Squares of differential operators for a quartic dispersion

On the line, with p = −i d/dx, let H = p⁴ + x⁴. Enclose E₀, the infimum of ⟨H⟩.

Bounds are rounded outwards (lower ones down, upper ones up). Gaps and percentages come from the rounded numbers as printed.

H is real, so take ψ real. Products are reduced by parts: ∫fψψ′ = −½∫f′ψ², ∫fψ′ψ″ = −½∫f′ψ′² and ∫fψψ″ = ∫(½f″ψ² − fψ′²).

The squares
  ‖ψ″ + (1/2)ψ‖² = ⟨p⁴ − p² + 1/4⟩
  ‖x²ψ − (1/2)ψ‖² = ⟨x⁴ − x² + 1/4⟩
  ‖ψ′ + xψ‖² = ⟨p² + x² − 1⟩
add up to ⟨H − 1/2⟩, so E₀ ≥ 1/2 = 0.5.

Mixing xψ′ into the squares does better:
  ‖ψ″ + x²ψ + (7/5)xψ′ + (7/10)ψ‖² = ⟨p⁴ − (1/25)px²p − (14/5)p² + x⁴ − (14/5)x² + 151/100⟩
  (1/25)‖xψ′ + (1/2)ψ‖² = ⟨(1/25)px²p − 1/100⟩
  (14/5)‖ψ′ + xψ‖² = ⟨(14/5)p² + (14/5)x² − 14/5⟩
These add up to ⟨H − 13/10⟩, so E₀ ≥ 13/10 = 1.3.

The state e^(−x²/2) has ⟨p⁴⟩ = 3/4 and ⟨x⁴⟩ = 3/4, so E₀ ≤ 3/4 + 3/4 = 3/2 = 1.5.

The state (1 + 2x²/5)e^(−4x²/5) has ⟨p⁴⟩ = 336/415 and ⟨x⁴⟩ = 13425/21248, so E₀ ≤ 336/415 + 13425/21248 < 1.442.

So 1.300 ≤ E₀ ≤ 1.442, a gap of 10% of the height above the least value of H's Weyl symbol (1.40). Numerically (uncertified) E₀ ≈ 1.3967. On the same scale the lower bounds 0.500 and 1.300 miss it by 64% and 6.9%, and the upper bounds 1.500 and 1.442 by 7.4% and 3.2%.